Two-sided bounds on the π ionization energies of adenine

Adenine, C₅H₅N₅, has the SMILES Nc1ncnc2[nH]cnc12, whose order numbers its heavy atoms. It is held planar, with these (y, z) in Å: N1 (1.88, −1.70), C2 (0.63, −1.17), N3 (−0.43, −2.00), C4 (−1.66, −1.46), N5 (−2.01, −0.17), C6 (−0.93, 0.62), N7 (−0.88, 2.00), C8 (0.46, 2.34), N9 (1.26, 1.31), C10 (0.41, 0.22), H on N1 (1.98, −2.71), H on N1 (2.69, −1.10). The other hydrogens lie on the outer bisectors, with C–H = 1.09 Å and N–H = 1.01 Å. Ĥ is the Coulomb Hamiltonian of 8 of its 12 valence π electrons (62 electrons in all are frozen) in 8 orbitals: π₃² π₄² π₅² π₆² of Hartree–Fock (RHF) in 6-31G, and the 4 virtual π combinations closest to the STO-3G space. Its rounded integrals define a finite-basis problem, not the continuum one. Energies are in eV, with totals counted from E(RHF) = −464.291 Eh. The Fock levels are π₃ −13.66 (29% on N5), π₄ −11.60, π₅ −10.25 (36% on N3), π₆ −8.58, π₇ 4.83 (27% on C2), π₈ 5.72 (32% on C6), π₉ 7.49 (32% on C8) and π₁₀ 11.61 (22% on C10). Percentages are uncertified weights of orbitals on atoms and, below, of vectors in excitations i → a of the RHF determinant (only the largest are listed).

ψ is the lowest of 1764 ¹A′ states (in Cs). Bound the vertical ionization energies I₁ ≤ I₂ ≤ …, counted within each symmetry, to ²A″ states of C₅H₅N₅⁺ in the same orbitals, with trial spaces of up to n + 1 holes and n particles (1h, 2h1p, …) and sharp floors under higher levels. Bounds are rounded outwards. Widths are taken from the printed bounds; other table entries, intermediate steps and diagnostics use unrounded values.

As exceptions, the intervals for I + ε and comparisons between bounds come from the printed numbers. In the tables, the Ritz value θ₁ is an upper bound, and so is rounded up.

A converged Temple bound fixes ψ's energy at −1.6729. Counted from there, Ritz values θ_j are upper bounds on I_j. Let W be the Gram matrix of their residuals, with W₁₁ = σ₁². Let β_m be level m + 1, rounded down after an untimed diagonalization and proved by a Cholesky factorization, so that I_(m+1) ≥ β_m. If θ_m < β_m, the eigenvalues of the m×m matrix θ_j δ_jk − W_jk/√((β_m − θ_j)(β_m − θ_k)) are lower bounds on I₁ to I_m (Lehmann; Temple for m = 1).

²A″ has 2352 states, beginning with 89% π₆ hole, 87% π₅ hole, 85% π₄ hole and 73% π₃ hole, and β₁ = 10.00, β₂ = 11.11 and β₃ = 12.68. The bare π₆ hole has θ = 8.581 + 1.673, and 25% of its variance is from 2h1p terms; its largest part is 8.6% π₅² π₆ → π₈². At 3h2p, θ₁ = 8.578, θ₂ = 10.102, W₁₁ = 3.592, W₂₂ = 3.642 and |W₁₂| = 0.5983. Temple gives I₁ ≥ 8.578 − 3.592/(10.00 − 8.578) ≈ 6.05. For m = 2 the diagonal is 8.578 − 3.592/2.532 = 7.16 and 10.102 − 3.642/1.008 = 6.49, and the coupling 0.5983/√(2.532×1.008) = 0.375, so I₁ ≥ 6.32 and I₂ ≥ 7.32.
space | size | ms | θ₁ | σ₁ | I₁ ≥ (m = 1) | I₁ ≥ (m = 2) | I₁ ≥ (m = 3) | I₂ without β₁ | I₃ without β₂
1h | 4 | 11 | 10.26 | 6.06 | – | – | – | ≤ 11.93 | ≤ 13.28
2h1p | 68 | 7 | 9.60 | 5.24 | −58.29 | – | −113 | [−8.55, 11.22] | [0.80, 12.44]
3h2p | 412 | 15 | 8.58 | 1.90 | 6.05 | 6.32 | 7.43 | [8.14, 10.11] | [8.72, 11.25]
4h3p | 1176 | 180 | 8.52 | 1.14 | 7.63 | 8.00 | 8.18 | [9.48, 10.04] | [10.02, 11.16]
5h4p | 1940 | 710 | 8.487 | 0.263 | 8.441 | 8.460 | 8.470 | [9.980, 10.005] | [11.059, 11.117]
6h5p | 2284 | 1400 | 8.4861 | 0.108 | 8.4783 | 8.4815 | 8.4832 | [9.9998, 10.0038] | [11.103, 11.116]
At 5h4p, m = 3 is 2.7 times as tight as Temple.

The best bounds, including those from β, compare with Koopmans' theorem (ε is the Fock level, as rounded) as follows, for the distinct tabulated levels enclosed to within 2 eV:
state | largest part | I | width/I | Koopmans' −ε | I + ε
1 ²A″ | 89% π₆ hole | [8.4832, 8.4861] | 0.034% | 8.58 | [−0.0968, −0.0939]
2 ²A″ | 87% π₅ hole | [10.00, 10.0038] | 0.038% | 10.25 | [−0.2500, −0.2462]
3 ²A″ | 85% π₄ hole | [11.11, 11.116] | 0.054% | 11.60 | [−0.490, −0.484]